The magnetization curve of a spin-½ Heisenberg strip with three sites and two triangles per cell

Each cell n ∈ ℤ has spins aₙ, bₙ and cₙ of length ½ (ħ = 1), and

H = H₀ − h Sᶻ_total, with H₀ = Σₙ [aₙ·bₙ + aₙ·cₙ + aₙ·aₙ₊₁ + bₙ·cₙ + cₙ·aₙ₊₁].

Bound M, the ground state's Sᶻ per cell, for h ≥ 0.

Bounds on energies, M and h are rounded outwards (lower ones down, upper ones up). Widths come from the printed bounds.

Let e(h) be the ground-state energy per cell. At h = 2.7, the translates of

K = a₁·b₁ + a₁·c₁ + a₁·a₂ + b₁·c₁ + c₁·a₂ − 1.625 aᶻ₁ − 1.075 aᶻ₂ − 2.7 bᶻ₁ − 2.7 cᶻ₁

add up to H. The sectors of K begin at 5.3 for total Sᶻ = −2 (1 state), 0.707 for −1 (4), −2.112 for 0 (6), −3.2621 for 1 (4) and −2.8 for 2 (1). So e(2.7) ≥ −3.263.

Below, L ≤ e comes in the same way from clusters of up to ten spins, with the best added operator that cancels between translates. These are separate certificates, which are not printed, and L(2.7) = −3.07 improves on the bound from K. A matrix-product state with ⟨H₀⟩ ≤ ε and magnetization m (both rounded safely) gives e ≤ U = ε − hm, rounded up. Reversing all spins shows that M ≥ 0 for h > 0. A ground state at h is a trial state at h′, so (h′ − h)M ≤ U(h) − L(h′), and the best h′ on each side gives the last column. A cluster certificate proves M = 1.5 for h > 3.601.

h | ε | m | U | L | proved M
0 | −1.375 | 0 | −1.375 | −1.416 | within ±0.11
0.3 | −1.3652 | 0.0632 | −1.3841 | −1.418 | 0 to 0.19
0.6 | −1.3241 | 0.1519 | −1.4152 | −1.44 | 0 to 0.28
0.9 | −1.0821 | 0.4524 | −1.4892 | −1.4979 | 0.16 to 0.52
1.2 | −1.0393 | 0.5 | −1.6393 | −1.6451 | 0.47 to 0.75
1.5 | −0.5956 | 0.8329 | −1.8449 | −1.864 | 0.66 to 1.01
1.8 | −0.3957 | 0.9557 | −2.1159 | −2.15 | 0.83 to 1.07
2.1 | −0.3117 | 1 | −2.4117 | −2.449 | 0.91 to 1.10
2.4 | −0.1936 | 1.0525 | −2.7196 | −2.754 | 0.95 to 1.16
2.7 | −0.0512 | 1.1083 | −3.0436 | −3.07 | 0.99 to 1.23
3 | 0.1345 | 1.1733 | −3.3854 | −3.41 | 1.05 to 1.28
3.3 | 0.407 | 1.2596 | −3.7496 | −3.776 | 1.13 to 1.34
3.6 | 1.2053 | 1.48758 | −4.14998 | −4.15019 | 1.24 to 1.5
3.9 | 1.25 | 1.5 | −4.6 | −4.6 | 1.5

The trial magnetization rises at every step of this grid until it saturates.

At h = 1.8, the rows 1.5 and 2.7 give (−1.864 + 2.1159)/0.3 ≤ M ≤ (−2.1159 + 3.07)/0.9. That interval depends on the cluster (a run of sites in the order a₁, b₁, c₁, a₂, …) as follows.

best of up to three clusters of each length, by the sum of both L | L(1.5) | L(2.7) | M(1.8) | width, as a part of saturation | time
a₁…a₂ | −2.092 | −3.263 | 0.07 to 1.28 | 81% | 0.04 s
a₁…b₂ | −2.053 | −3.252 | 0.20 to 1.27 | 71% | 0.06 s
a₁…c₂ | −2.051 | −3.251 | 0.21 to 1.27 | 71% | 0.09 s
a₁…a₃ | −1.901 | −3.107 | 0.71 to 1.11 | 27% | 0.2 s
a₁…b₃ | −1.88 | −3.102 | 0.78 to 1.10 | 21% | 0.3 s
a₁…c₃ | −1.874 | −3.102 | 0.80 to 1.10 | 20% | 2 s
first table (up to 10 spins) | −1.864 | −3.07 | 0.83 to 1.07 | 16% | 11 s

The rounded table can't prove an exactly flat plateau, but it limits how wide one can be. A state of magnetization M has ⟨H₀⟩ ≥ L + hM for every row of the first table. To be a ground state it must lie at or below every trial energy, which is possible only between the fields listed here for chosen values of M.

M | ⟨H₀⟩ ≥ | lowest h | highest h
0 | −1.416 | 0 | (−1.3241 + 1.416)/0.1519 ≤ 0.61
1/2 | −1.0451 | (−1.0451 + 1.3241)/(0.5 − 0.1519) ≥ 0.80 | (−0.5956 + 1.0451)/(0.8329 − 0.5) ≤ 1.36
1 | −0.349 | (−0.349 + 0.5956)/(1 − 0.8329) ≥ 1.47 | (−0.0512 + 0.349)/(1.1083 − 1) ≤ 2.75